Heat-bath dynamics of the paths of a 4-state Markov chain

A doubly infinite sequence of the letters a, b, c, d is a stationary Markov chain, whose transition matrix is [[2,2,1,1], [3,1,1,1], [2,2,1,1], [2,1,1,2]]/6. At rate 1 each site is redrawn given all the others. Bound the generator's gap Δ in equilibrium.

All bounds are rounded outwards (lower ones down, upper ones up). The percentage width comes from the printed bounds, as does the percentage after “at least”, which is rounded down.

Minus the generator is H = Σhᵢ, with projectors hᵢ = 1 − (conditional average over site i). In each context, with a dot for that site, the odds of a:b:c:d are
2:3:1:1 in a·a c·a
4:2:2:1 in a·b c·b
2:2:1:1 in a·c c·c
2:2:1:2 in a·d c·d
6:3:2:2 in b·a
6:1:2:1 in b·b
3:1:1:1 in b·c
3:1:1:2 in b·d
4:3:2:4 in d·a
4:1:2:2 in d·b
2:1:1:2 in d·c
2:1:1:4 in d·d

Path coupling gives Δ ≥ κ if a one-site difference between two copies always heals faster, by κ, than it spreads. The difference heals at rate 1, and spreads at the total variation by which it shifts a neighbour's law. When the site beyond is a, b, c, d, that is:
difference | left | right | worst total
a/b | 5/21, 12/65, 5/21, 8/39 | 18/91, 7/45, 1/6, 1/7 | 17/39
a/c | 2/21, 5/78, 2/21, 5/78 | 0, 0, 0, 0 | 2/21
a/d | 1/7, 12/91, 1/7, 5/26 | 18/91, 1/9, 1/6, 3/14 | 37/91
b/c | 1/6, 2/15, 1/6, 1/6 | 18/91, 7/45, 1/6, 1/7 | 199/546
b/d | 5/21, 8/35, 5/21, 7/24 | 2/13, 7/45, 1/6, 3/14 | 85/168
c/d | 5/42, 5/42, 5/42, 1/6 | 18/91, 1/9, 1/6, 3/14 | 8/21
So κ = 1 − 85/168 = 83/168.

On 2 free sites (in parentheses) between fixed ones, the slowest blocks of H are
a(16 fillings, from aa)a (and 1 more with this spectrum): eigenvalues 0, 0.785, (91 − √182)/91, 1 (×2), (91 + √182)/91, …
a(16 fillings, from aa)c (and 1 more with this spectrum): eigenvalues 0, (42 − √70)/42, (42 − √42)/42, 1 (×2), (42 + √42)/42, …
a(16 fillings, from aa)d (and 1 more with this spectrum): eigenvalues 0, 0.806, 0.835, 1 (×2), 1.16, …
b(16 fillings, from aa)a: eigenvalues 0, 0.799, 0.873, 1 (×2), 1.13, …
b(16 fillings, from aa)c: eigenvalues 0, 0.811, 0.869, 1 (×2), 1.13, …
b(16 fillings, from aa)d: eigenvalues 0, 0.805, 0.868, 1 (×2), 1.13, …
d(16 fillings, from aa)a: eigenvalues 0, 0.771, 0.865, 1 (×2), 1.14, …
d(16 fillings, from aa)b: eigenvalues 0, 0.822, 0.872, 1 (×2), 1.13, …
d(16 fillings, from aa)c: eigenvalues 0, 0.782, 0.863, 1 (×2), 1.14, …
d(16 fillings, from aa)d: eigenvalues 0, 0.768, (28 − √14)/28, 1 (×2), (28 + √14)/28, …

A short certificate, checked exactly, is M = {h₁,h₂} + ΣᵢΣ_P aᵢ(P) Pᵢ ≥ 0, where h = ΣP, with one projector P for each context:
context | a₁, a₂ | 1 − Σa
a·a | 0.18, 0.23 | 0.59
a·b, c·b, d·a | 0.25, 0.16 | 0.59
a·c, b·b, c·c, d·d | 0.2, 0.21 | 0.59
a·d | 0.16, 0.25 | 0.59
b·a | 0.13, 0.28 | 0.59
b·c | 0.17, 0.24 | 0.59
b·d | 0.3, 0.11 | 0.59
c·a | 0.19, 0.22 | 0.59
c·d | 0.15, 0.26 | 0.59
d·b | 0.35, 0.06 | 0.59
d·c | 0.28, 0.13 | 0.59
The anticommutators have total weight 1 at distance 1, as in H², and farther terms commute and have products ≥ 0. So the translates of M add up to at most H² − 0.59H, and Δ ≥ 0.59.

The transfer matrix on a, b, c, d is [[2,2,1,1], [3,1,1,1], [2,2,1,1], [2,1,1,2]]/6. From (6x + 1)x(6x − 1)(x − 1) = 0 its top eigenvalue is 1, with left vector (79, 54, 35, 42) and right (1, 1, 1, 1). So P(aa) = 79/630, P(ab) = 79/630, P(ac) = 79/1260, P(ad) = 79/1260, P(ba) = 9/70, P(bb) = 3/70, P(bc) = 3/70, P(bd) = 3/70, P(ca) = 1/18, P(cb) = 1/18, P(cc) = 1/36, P(cd) = 1/36, P(da) = 1/15, P(db) = 1/30, P(dc) = 1/30, P(dd) = 1/15.

Upper bounds. A test function Σₓe^(ikx)uₓ gives Δ ≤ f/S, its Dirichlet form over its variance, per site. Below, [w] is 1 where the string w occurs and 0 elsewhere. For u = [dd] at k = 0, f sums probability × rate × |change|² over one direction of each move that contributes: a(d→a)d 79/3780 × 2/7 × 1; a(d→b)d 79/3780 × 2/7 × 1; a(d→c)d 79/3780 × 1/7 × 1; b(d→a)d 1/70 × 3/7 × 1; b(d→b)d 1/70 × 1/7 × 1; b(d→c)d 1/70 × 1/7 × 1; c(d→a)d 1/108 × 2/7 × 1; c(d→b)d 1/108 × 2/7 × 1; c(d→c)d 1/108 × 1/7 × 1; d(d→a)a 1/45 × 4/13 × 1; d(d→a)b 1/90 × 4/9 × 1; d(d→a)c 1/90 × 1/3 × 1; d(d→a)d 1/45 × 1/4 × 4; d(d→b)a 1/45 × 3/13 × 1; d(d→b)b 1/90 × 1/9 × 1; d(d→b)c 1/90 × 1/6 × 1; d(d→b)d 1/45 × 1/8 × 4; d(d→c)a 1/45 × 2/13 × 1; d(d→c)b 1/90 × 2/9 × 1; d(d→c)c 1/90 × 1/6 × 1; d(d→c)d 1/45 × 1/8 × 4. S is the Fourier sum of the covariances at all distances. The best few distinct bounds from each length of string, with k the best multiple of π/2 or π/3 for each u:
u | mean | covariance at distance 0, 1, … | k | S | f | Δ ≤
[b] | 9/35 | 234/1225, −57/2450, 13/2450 | π | 306/1225 | 0.179 | 0.717
[d] | 1/5 | 4/25, 2/75, 1/225 | 0 | 28/125 | 0.1506 | 0.673
[a] − [b] | 5/42 | 5461/8820, −881/8820, 881/52920 | π | 773/900 | 0.583 | 0.679
[b] − [d] | 2/35 | 556/1225, 221/7350, 139/11025 | 0 | 0.5417 | 0.4259 | 0.787
[ba] | 9/70 | 549/4900, −81/4900, 6/1225 | π | 153/980 | 0.164 | 1.06
[dd] | 1/15 | 14/225, 4/225, 2/675 | 0 | 118/1125 | 0.108 | 1.03
Optimizing u on 2, 3, 4 sites (12, 48, 192 parameters, 0.09 s) gives Δ ≤ 0.6605, 0.65996, 0.65995 at k = π.

Lower bounds. Let εₘ be the least nonzero level of m consecutive terms with the worst fixed boundary. Terms more than 1 apart commute, so their products are ≥ 0, and ‖h‖ ≤ 1. Squaring the block and adding its translates, as Knabe did, then gives Δ ≥ (mεₘ − 1)/(m − 1). Gosset and Mozgunov's weights j(m + 1 − j) on the terms give (25/21)(ε₄ − 1/5) at m = 4. More flexibly, a semidefinite program makes Σᵢⱼhᵢhⱼ/(m − |i − j|) − γΣhᵢ/m + Y⊗1 − 1⊗Y ≥ 0 on the block, where Y acts on the excited states of m − 1 terms, within each class of strings that they connect. Over all translates Y cancels and only distant products are missing, so H² ≥ γH and Δ ≥ γ.
m | largest matrix | εₘ ≥ | that boundary | Knabe | Gosset–Mozgunov | unknowns in Y | γ | seconds
2 | 16 | 0.7682 | d…d | 0.5364 | 0.5364 | 96 | 0.645 | 0.07
3 | 64 | 0.7179 | d…d | 0.576 | 0.580 | 1920 | 0.65940 | 2
4 | 256 | 0.6980 | d…d | 0.597 | 0.592 | – | not run | 0.4

What mattered at m = 3. Each version of that inequality is limited by a worst block state (uncertified), whose products at distance 0, 1, … add up to about the best γ, in units of its energy. With Y = 0 it has 28, 50, 22% of its energy on successive terms, whereas Y forces equal shares.
version | % of its energy in the leading contexts | products by distance | γ
Y = 0 | d·d: 23, d·a: 15, a·d: 14, d·b: 9, the rest: 39 | 1.000, −0.423, 0.001 | 0.577
no products beyond distance 1 | d·d: 12, a·d: 11, d·a: 11, a·a: 10, the rest: 56 | 1.000, −0.351 | 0.648
full | a·a: 19, b·a: 10, a·b: 10, c·a: 8, the rest: 53 | 1.000, −0.342, 0.001 | 0.65940

So 0.65940 ≤ Δ ≤ 0.65995, a width of 0.083% of the upper bound. The level ε₄ exceeds Δ by at least 5.7%.